Contact forces on a line: energy bounds for AABBC with masses 2 : 2 : 1

Particles on a continuous line, at zero total momentum, have H = Σpᵢ²/2mᵢ − Σgᵢⱼ δ(xᵢ − xⱼ), with ħ = 1, masses m_A = 2, m_B = 2 and m_C = 1, and couplings g_AA = 3, g_AB = 2, g_AC = 3, g_BB = 3 and g_BC = 1. Like particles are bosons. Bound the bottom E of the spectrum of AABBC, and test its stability.

Bounds given as decimals are rounded outwards (lower ones down, upper ones up), and decimal values of ε down. Percentages come from the printed numbers.

Pairs. If the kinetic energy is shared out as Σaᵢⱼpᵢⱼ², with pᵢⱼ conjugate to xᵢ − xⱼ, each attractive pair contributes at least −g²/4a. With μ the reduced mass, the naive a = 1/(8μ) drops the pairs' overall motion, and Hall and Post's a = (mᵢ + mⱼ)/(2μΣm) does not. Their optimized version also mixes spectators' momenta into each pᵢⱼ (particles are numbered alphabetically). Percentages are gaps to the best upper bound, relative to its size.
The attractive pairs AA, AB, AC, BB and BC get a = (1/8, 1/8, 3/16, 1/8, 3/16) and E ≥ −18 + 4 × (−8) + 2 × (−12) − 18 + 2 × (−4/3) = −284/3 (118%), or a = (2/9, 2/9, 1/4, 2/9, 1/4) and E ≥ −81/8 + 4 × (−9/2) + 2 × (−9) − 81/8 + 2 × (−1) = −233/4 (34%). With p₁₂ = (p₁ − p₂)/2, p₁₃ = (p₁ − p₃)/2 + (1/17)p₂ − (1/68)p₄ + (3/34)p₅, p₁₅ = (p₁ − p₅)/2 + (3/16)p₂ + (5/24)(p₃ + p₄), p₃₄ = (p₃ − p₄)/2 and p₃₅ = (p₃ − p₅)/2 + (7/54)(p₁ + p₂) + (7/36)p₄, the shares can be a = (0.2798, 0.1954, 0.3482, 0.2922, 0.1269), rounded down, and E ≥ −53.08 (22%).

Orderings. Cut space into the orderings of the particles, and split each contact's g into shares y and y′ for the two orderings that meet there. In one ordering, give the particles numbers u that step up by y from left to right. Completing the squares |∂ᵢΨ + 2mᵢuᵢΨ|², with Σmu shifted to 0, absorbs those shares and leaves the energy ε = −2[Σmu² − (Σmu)²/Σm], so E ≥ min ε. One choice is y = g/2. Another is Barta's, 2mᵢuᵢ = −∂ᵢ ln ψ for ψ = exp(−Σκᵢⱼ|xᵢ − xⱼ|) with κ = μg, and then ε is ψ's local energy. Mirror images are counted together.
Here κ = 3 (AA), 2 (AB), 2 (AC), 3 (BB) and 2/3 (BC).
ordering | ε for y = g/2 | 2mu from ψ | its ε
AABBC | −406/9 | −9, −3, 1/3, 19/3, 16/3 | −421/9
AABCB | −29 | −9, −3, 1/3, 4, 23/3 | −407/9
AACBB | −526/9 | −9, −3, 8/3, 5/3, 23/3 | −373/9
ABABC | −244/9 | −9, −11/3, 1, 19/3, 16/3 | −433/9
ABACB | −364/9 | −9, −11/3, 1, 4, 23/3 | −419/9
ABBAC | −430/9 | −9, −11/3, 7/3, 5, 16/3 | −409/9
ABBCA | −430/9 | −9, −11/3, 7/3, 4/3, 9 | −415/9
ABCAB | −364/9 | −9, −11/3, 0, 5, 23/3 | −401/9
ABCBA | −20 | −9, −11/3, 0, 11/3, 9 | −425/9
ACABB | −625/9 | −9, −4/3, 1, 5/3, 23/3 | −331/9
ACBAB | −36 | −9, −4/3, −7/3, 5, 23/3 | −391/9
BAABC | −38 | −23/3, −5, 1, 19/3, 16/3 | −409/9
BAACB | −478/9 | −23/3, −5, 1, 4, 23/3 | −395/9
BABAC | −36 | −23/3, −5, 7/3, 5, 16/3 | −385/9
BACAB | −68 | −23/3, −5, 0, 5, 23/3 | −377/9
BBAAC | −502/9 | −23/3, −5/3, −1, 5, 16/3 | −325/9
Halving is limited by ACABB, where u = (0, 3/2, 3, 4, 11/2) and E ≥ −2[451/4 − (53/2)²/9] = −625/9 (60%). Barta's choice is limited by ABABC, and gives E ≥ −433/9 (11%).

Best shares. Maximizing min ε, with y + y′ ≥ g at each contact, is a convex problem, whose solution is rounded here. The last column compares its multipliers with the orderings' probabilities in the best one-term trial state shown below, each rounded so that they add up to 1.
ordering | y | ε | probability
AABBC | 1.5, 0.795, 1.5, 0.841 | −43.41 | 0.083 / 0.073
AABCB | 1.5, 0.928, 1.575, 0.159 | −43.40 | 0.052 / 0.051
AACBB | 1.5, 1.89, −0.575, 1.5 | −43.40 | 0.058 / 0.064
ABABC | 1.198, 1.205, 1.244, 0.96 | −43.40 | 0.079 / 0.069
ABACB | 1.311, 1.072, 1.651, 0.04 | −43.42 | 0.051 / 0.048
ABBAC | 1.115, 1.5, 0.756, 1.409 | −43.41 | 0.084 / 0.078
ABBCA | 1.151, 1.5, 0.1, 1.591 | −43.41 | 0.050 / 0.046
ABCAB | 1.325, 0.724, 1.349, 0.751 | −43.41 | 0.046 / 0.044
ABCBA | 1.249, 0.9, 0.9, 1.249 | −43.43 | 0.021 / 0.019
ACABB | 1.454, 1.11, 0.407, 1.5 | −43.40 | 0.062 / 0.074
ACBAB | 1.534, 0.276, 1.593, 0.849 | −43.39 | 0.054 / 0.054
BAABC | 0.802, 1.5, 1.144, 1.101 | −43.42 | 0.085 / 0.081
BAACB | 0.689, 1.5, 1.726, −0.101 | −43.41 | 0.058 / 0.057
BABAC | 0.885, 1.542, 0.856, 1.466 | −43.40 | 0.089 / 0.092
BACAB | 0.675, 1.274, 1.274, 0.675 | −43.38 | 0.026 / 0.026
BBAAC | 1.5, 0.458, 1.5, 1.546 | −43.41 | 0.102 / 0.124
So E ≥ −43.43, and with six decimals in y, E ≥ −43.403 (0.14%, 0.1 s).

Upper bounds. The state exp(−Σ c × gap between neighbours) is continuous if each rate c depends only on the two groups that the gap separates, and an ordering then has weight Π1/c, as does its mirror image.
Barta's ψ has c = 9 (A|ABBC), 23/3 (B|AABC), 16/3 (C|AABB), 12 (AA|BBC), 38/3 (AB|ABC), 31/3 (AC|ABB), 28/3 (BB|AAC) and 35/3 (BC|AAB), and the weighted mean of its ε gives E ≤ −43.20. A sum of six such terms gives −43.342 (11 s).

Result. The same method bounds the fragments, whose energies are the break-up thresholds. For the whole cluster, −43.403 ≤ E ≤ −43.342. The thresholds obey E(AABB) ≥ −27.520, E(AABC) ≥ −23.302, E(AAC) + E(BB) ≥ −18.446 and E(ABBC) ≥ −17.974, and the rest are no lower than the last, so AABBC is stable by at least 15.